Casimir bounds for a Heisenberg magnet on a graph of ten sites and 17 bonds

Site i has spin sᵢ and spin vector Sᵢ (ħ = 1). Enclose the lowest eigenvalue E₀ of
  (a) H = 5S₁·S₂ + S₂·S₃ + S₂·S₄ + 4S₂·S₅ + 4S₂·S₆ + 4S₂·S₇ + S₃·S₆ + S₃·S₇ + S₄·S₅ + S₄·S₇ + 4S₅·S₇ + 4S₅·S₈ + 4S₅·S₉ + 4S₆·S₇ + 4S₆·S₈ + 4S₆·S₉ + 5S₇·S₁₀, with spin 3/2 on sites 1, 2, 5, 6, 7 and 10; 1/2 on sites 3, 4, 8 and 9
  (b) H = S₁·S₂ + S₂·S₃ + 2S₂·S₄ + 2S₂·S₅ + S₂·S₆ + 2S₂·S₇ + S₃·S₆ + 2S₃·S₇ + S₄·S₅ + S₄·S₇ + S₅·S₇ + S₅·S₈ + S₅·S₉ + 2S₆·S₇ + S₆·S₈ + S₆·S₉ + S₇·S₁₀, with all spins 3/2

Bounds are rounded outwards (lower ones down, upper ones up). Percentages come from the rounded numbers as printed.

(a) Giving each term its own lowest eigenvalue, E₀ ≥ −140. Larger blocks can do better, and the addition of angular momenta solves some of them.

If the spins of two groups of sites add up to p ≥ q, the scalar product of their spin vectors is at least −q(p + 1). Allowing stars (a site with some of its neighbours), write H as the sum of the left sides in
  S₁·S₂ ≥ −(3/2)·(5/2) = −15/4
  S₃·S₆ ≥ −(1/2)·(5/2) = −5/4
  S₄·S₅ ≥ −5/4
  S₇·S₁₀ ≥ −15/4
  S₂·(S₁ + S₅ + S₆) ≥ −(3/2)·(11/2) = −33/4
  2S₂·(S₁ + S₅ + S₆ + S₇) ≥ −2·(3/2)·7 = −21
  S₂·(S₁ + S₃ + S₄ + S₅ + S₆ + S₇) ≥ −(3/2)·8 = −12
  3S₇·(S₅ + S₆ + S₁₀) ≥ −3·(3/2)·(11/2) = −99/4
  S₇·(S₂ + S₃ + S₄ + S₅ + S₆ + S₁₀) ≥ −12
  4S₈·(S₅ + S₆) ≥ −4·(1/2)·4 = −8
  4S₉·(S₅ + S₆) ≥ −8
The shared terms add up: 1 + 1 + 2 + 1 = 5 for S₁·S₂; 1 + 3 + 1 = 5 for S₇·S₁₀; 1 + 2 + 1 = 4 for S₂·S₅, S₂·S₆; 2 + 1 + 1 = 4 for S₂·S₇; 3 + 1 = 4 for S₅·S₇, S₆·S₇. So E₀ ≥ −104.

Over all pairs of a group with total spin S, Σ Sᵢ·Sⱼ = [S(S+1) − Σ sᵢ(sᵢ+1)]/2. Allowing fully connected groups, write H as the sum of the left sides in
  3S₁·S₂ ≥ −3·(3/2)·(5/2) = −45/4
  3S₇·S₁₀ ≥ −45/4
  2S₂·(S₁ + S₅ + S₆) ≥ −2·(3/2)·(11/2) = −33/2
  2S₇·(S₅ + S₆ + S₁₀) ≥ −33/2
  4S₈·(S₅ + S₆) ≥ −8
  4S₉·(S₅ + S₆) ≥ −8
  S₂·S₃ + S₂·S₆ + S₂·S₇ + S₃·S₆ + S₃·S₇ + S₆·S₇ ≥ (0 − 3·(15/4) − 3/4)/2 = −6
  S₂·S₄ + S₂·S₅ + S₂·S₇ + S₄·S₅ + S₄·S₇ + S₅·S₇ ≥ −6
  S₂·S₅ + S₂·S₇ + S₅·S₇ ≥ (3/4 − 3·(15/4))/2 = −21/4
  S₂·S₆ + S₂·S₇ + S₆·S₇ ≥ −21/4
Here 3 + 2 = 5 for S₁·S₂, S₇·S₁₀; 2 + 1 + 1 = 4 for S₂·S₅, S₂·S₆, S₅·S₇, S₆·S₇; 1 + 1 + 1 + 1 = 4 for S₂·S₇. So E₀ ≥ −94. Allowing bipartite blocks (two groups with every bond between them) gains nothing.

For an upper bound, take the state with
  S₇ + S₈ + S₉ (spin 5/2) and S₃ + S₅ + S₆ + S₁₀ (spin 5) coupled to spin 5/2 up, with scalar product −15 and ⟨S₃ᶻ⟩ = 3/7, ⟨S₅ᶻ⟩ = ⟨S₆ᶻ⟩ = ⟨S₁₀ᶻ⟩ = 9/7, ⟨S₇ᶻ⟩ = −15/14, ⟨S₈ᶻ⟩ = ⟨S₉ᶻ⟩ = −5/14
  S₁ᶻ = 3/2, S₂ᶻ = −3/2, S₄ᶻ = 1/2
In a group of sites at its largest spin p, Sᵢ acts as sᵢ/p times the group's spin, and an inner bond gives sᵢsⱼ. The moments follow from a rule: if spins p and q are coupled to total spin S with Sᶻ = S, the first has the mean z component [S(S+1) + p(p+1) − q(q+1)]/(2S + 2). A bond between separate factors of the state gives ⟨Sᵢᶻ⟩⟨Sⱼᶻ⟩. This gives ⟨H⟩ = 5·(3/2)·(−3/2) + (−3/2)·(3/7) + (−3/2)·(1/2) + 4·(−3/2)·(9/7) + 4·(−3/2)·(9/7) + 4·(−3/2)·(−15/14) + 3/4 − 9/10 + (1/2)·(9/7) + (1/2)·(−15/14) + 4·(−27/10) + 4·(−9/10) + 4·(−9/10) + 4·(−27/10) + 4·(−9/10) + 4·(−9/10) + 5·(−27/10) = −4983/70 ≤ −71.1857.

Hence −94 ≤ E₀ ≤ −71.1857, a gap of 32% of the trial energy's depth below the spectrum's mean (at 0).

(b) Term by term, E₀ ≥ −165/2.

Allowing stars, write H as the sum of the left sides in
  S₂·S₄ ≥ −15/4
  S₃·S₇ ≥ −15/4
  S₂·(S₁ + S₃ + S₄ + S₅ + S₆ + S₇) ≥ −(3/2)·10 = −15
  S₅·(S₂ + S₄ + S₈ + S₉) ≥ −(3/2)·7 = −21/2
  S₆·(S₃ + S₇ + S₈ + S₉) ≥ −21/2
  S₇·(S₂ + S₃ + S₄ + S₅ + S₆ + S₁₀) ≥ −15
Here 1 + 1 = 2 for S₂·S₄, S₃·S₇, S₂·S₅, S₂·S₇, S₆·S₇. So E₀ ≥ −117/2 = −58.5.

Allowing fully connected groups, write H as the sum of the left sides in
  S₂·(S₁ + S₄ + S₅) ≥ −33/4
  S₇·(S₃ + S₆ + S₁₀) ≥ −33/4
  S₈·(S₅ + S₆) ≥ −(3/2)·4 = −6
  S₉·(S₅ + S₆) ≥ −6
  S₂·S₃ + S₂·S₆ + S₂·S₇ + S₃·S₆ + S₃·S₇ + S₆·S₇ ≥ (0 − 4·(15/4))/2 = −15/2
  S₂·S₄ + S₂·S₅ + S₂·S₇ + S₄·S₅ + S₄·S₇ + S₅·S₇ ≥ −15/2
Here 1 + 1 = 2 for S₂·S₄, S₂·S₅, S₃·S₇, S₆·S₇, S₂·S₇. So E₀ ≥ −87/2 = −43.5. Allowing bipartite blocks gains nothing.

For an upper bound, take the state with
  S₁ + S₄ + S₅ (spin 9/2) and S₂ coupled to spin 3 down, with scalar product −33/4 and ⟨S₁ᶻ⟩ = ⟨S₄ᶻ⟩ = ⟨S₅ᶻ⟩ = −11/8, ⟨S₂ᶻ⟩ = 9/8
  S₃ + S₆ + S₁₀ (spin 9/2) and S₇ coupled to spin 3 down, with scalar product −33/4 and ⟨S₃ᶻ⟩ = ⟨S₆ᶻ⟩ = ⟨S₁₀ᶻ⟩ = −11/8, ⟨S₇ᶻ⟩ = 9/8
  S₈ᶻ = S₉ᶻ = 3/2
This gives ⟨H⟩ = −11/4 + (9/8)·(−11/8) + 2·(−11/4) + 2·(−11/4) + (9/8)·(−11/8) + 2·(9/8)·(9/8) + 9/4 + 2·(−11/4) + 9/4 + (−11/8)·(9/8) + (−11/8)·(9/8) + (−11/8)·(3/2) + (−11/8)·(3/2) + 2·(−11/4) + (−11/8)·(3/2) + (−11/8)·(3/2) − 11/4 = −1117/32 ≤ −34.9062.

Hence −43.5 ≤ E₀ ≤ −34.9062, a gap of 25% of the trial energy's depth below the spectrum's mean (at 0).